The Jordan–Wigner solution of the XY model on an open chain of six sites

Each site has a spin ½ with Pauli matrices X, Y, Z, and a string is a product of these. Enclose the lowest eigenvalue E₀ of
  (a) H = X₁X₂ − X₂X₃ + 2X₃X₄ − X₄X₅ + X₅X₆ − 3Y₁Y₂ − 3Y₂Y₃ − Y₃Y₄ − 3Y₄Y₅ − 3Y₅Y₆
  (b) H = −X₁X₂ − 2X₂X₃ − 3X₃X₄ − 2X₄X₅ − X₅X₆ + 2Y₁Y₂ − Y₂Y₃ − Y₃Y₄ − Y₄Y₅ + 2Y₅Y₆
  (c) H = X₁X₂ + X₂X₃ + X₃X₄ + X₄X₅ + X₅X₆ + 2Y₁Y₂ + 2Y₂Y₃ + 2Y₃Y₄ + 2Y₄Y₅ + 2Y₅Y₆

Bounds, including intermediate ones, are rounded outwards (lower ones down, upper ones up). Percentages come from the rounded numbers as printed.

(a) Let aⱼ = Z₁⋯Zⱼ₋₁Xⱼ and bⱼ = Z₁⋯Zⱼ₋₁Yⱼ, which all anticommute and square to 1. Then X₁X₂ = ia₂b₁, X₂X₃ = ia₃b₂, X₃X₄ = ia₄b₃, X₄X₅ = ia₅b₄, X₅X₆ = ia₆b₅, Y₁Y₂ = ia₁b₂, Y₂Y₃ = ia₂b₃, Y₃Y₄ = ia₃b₄, Y₄Y₅ = ia₄b₅, Y₅Y₆ = ia₅b₆. So H = Σ Mⱼₖ iaⱼbₖ. Rotating the a's and the b's separately makes M diagonal, so the levels are Σ ±ε over its singular values ε.

Here M = [[0, −3, 0, 0, 0, 0], [1, 0, −3, 0, 0, 0], [0, −1, 0, −1, 0, 0], [0, 0, 2, 0, −3, 0], [0, 0, 0, −1, 0, −3], [0, 0, 0, 0, 1, 0]] and MMᵀ = [[9, 0, 3, 0, 0, 0], [0, 10, 0, −6, 0, 0], [3, 0, 2, 0, 1, 0], [0, −6, 0, 13, 0, −3], [0, 0, 1, 0, 10, 0], [0, 0, 0, −3, 0, 1]], with characteristic polynomial x⁶ − 45x⁵ + 730x⁴ − 5185x³ + 14772x² − 9220x + 324 = (x³ − 21x² + 118x − 81)(x³ − 24x² + 108x − 4). Its roots x = ε² give
  0.89 < ε < 0.9, where x³ − 21x² + 118x − 81 goes from about −0.21 to 1.3
  3.12 < ε < 3.13, where it goes from about 0.15 to −0.23
  3.23 < ε < 3.24, where it goes from about −0.098 to 0.36
  0.19 < ε < 0.2, where x³ − 24x² + 108x − 4 goes from about −0.13 to 0.28
  2.43 < ε < 2.44, where it goes from about 2.8 to −0.67
  4.24 < ε < 4.25, where it goes from about −8.8 to 9.6
The lowest level is at least −0.2 − 0.9 − 2.44 − 3.13 − 3.24 − 4.25 = −14.16 and at most −14.100.

So −14.160 ≤ E₀ ≤ −14.100, and the gap 2ε to the next level is at least 0.38. The term-by-term bound, −19, is 34% deeper than this lower bound.

(b) Here M = [[0, 2, 0, 0, 0, 0], [−1, 0, −1, 0, 0, 0], [0, −2, 0, −1, 0, 0], [0, 0, −3, 0, −1, 0], [0, 0, 0, −2, 0, 2], [0, 0, 0, 0, −1, 0]] and MMᵀ = [[4, 0, −4, 0, 0, 0], [0, 2, 0, 3, 0, 0], [−4, 0, 5, 0, 2, 0], [0, 3, 0, 10, 0, 1], [0, 0, 2, 0, 8, 0], [0, 0, 0, 1, 0, 1]], with characteristic polynomial x⁶ − 30x⁵ + 315x⁴ − 1335x³ + 1945x² − 1000x + 144 = (x³ − 17x² + 72x − 16)(x³ − 13x² + 22x − 9). Its roots x = ε² give
  0.48 < ε < 0.49, where x³ − 17x² + 72x − 16 goes from about −0.30 to 0.32
  2.62 < ε < 2.63, where it goes from about 0.65 to −0.39
  3.14 < ε < 3.15, where it goes from about −0.24 to 1.6
  0.79 < ε < 0.8, where x³ − 13x² + 22x − 9 goes from about −0.090 to 0.017
  1.12 < ε < 1.13, where it goes from about 0.11 to −0.022
  3.33 < ε < 3.34, where it goes from about −0.040 to 6.9
The lowest level is at least −0.49 − 0.8 − 1.13 − 2.63 − 3.15 − 3.34 = −11.54 and at most −11.480.

So −11.540 ≤ E₀ ≤ −11.480, and the gap 2ε to the next level is at least 0.96. The term-by-term bound, −16, is 39% deeper than this lower bound.

(c) Here M = [[0, 2, 0, 0, 0, 0], [1, 0, 2, 0, 0, 0], [0, 1, 0, 2, 0, 0], [0, 0, 1, 0, 2, 0], [0, 0, 0, 1, 0, 2], [0, 0, 0, 0, 1, 0]] and MMᵀ = [[4, 0, 2, 0, 0, 0], [0, 5, 0, 2, 0, 0], [2, 0, 5, 0, 2, 0], [0, 2, 0, 5, 0, 2], [0, 0, 2, 0, 5, 0], [0, 0, 0, 2, 0, 1]], with characteristic polynomial x⁶ − 25x⁵ + 238x⁴ − 1070x³ + 2257x² − 1785x + 64 = (x³ − 14x² + 57x − 64)(x³ − 11x² + 27x − 1). Its roots x = ε² give
  1.36 < ε < 1.37, where x³ − 14x² + 57x − 64 goes from about −0.14 to 0.28
  2.12 < ε < 2.13, where it goes from about 0.17 to −0.18
  2.76 < ε < 2.77, where it goes from about −0.15 to 0.86
  0.19 < ε < 0.2, where x³ − 11x² + 27x − 1 goes from about −0.040 to 0.062
  1.9 < ε < 1.91, where it goes from about 0.16 to −0.35
  2.7 < ε < 2.71, where it goes from about −1.3 to 0.11
The lowest level is at least −0.2 − 1.37 − 1.91 − 2.13 − 2.71 − 2.77 = −11.09 and at most −11.030.

So −11.090 ≤ E₀ ≤ −11.030, and the gap 2ε to the next level is at least 0.38. The term-by-term bound, −15, is 35% deeper than this lower bound.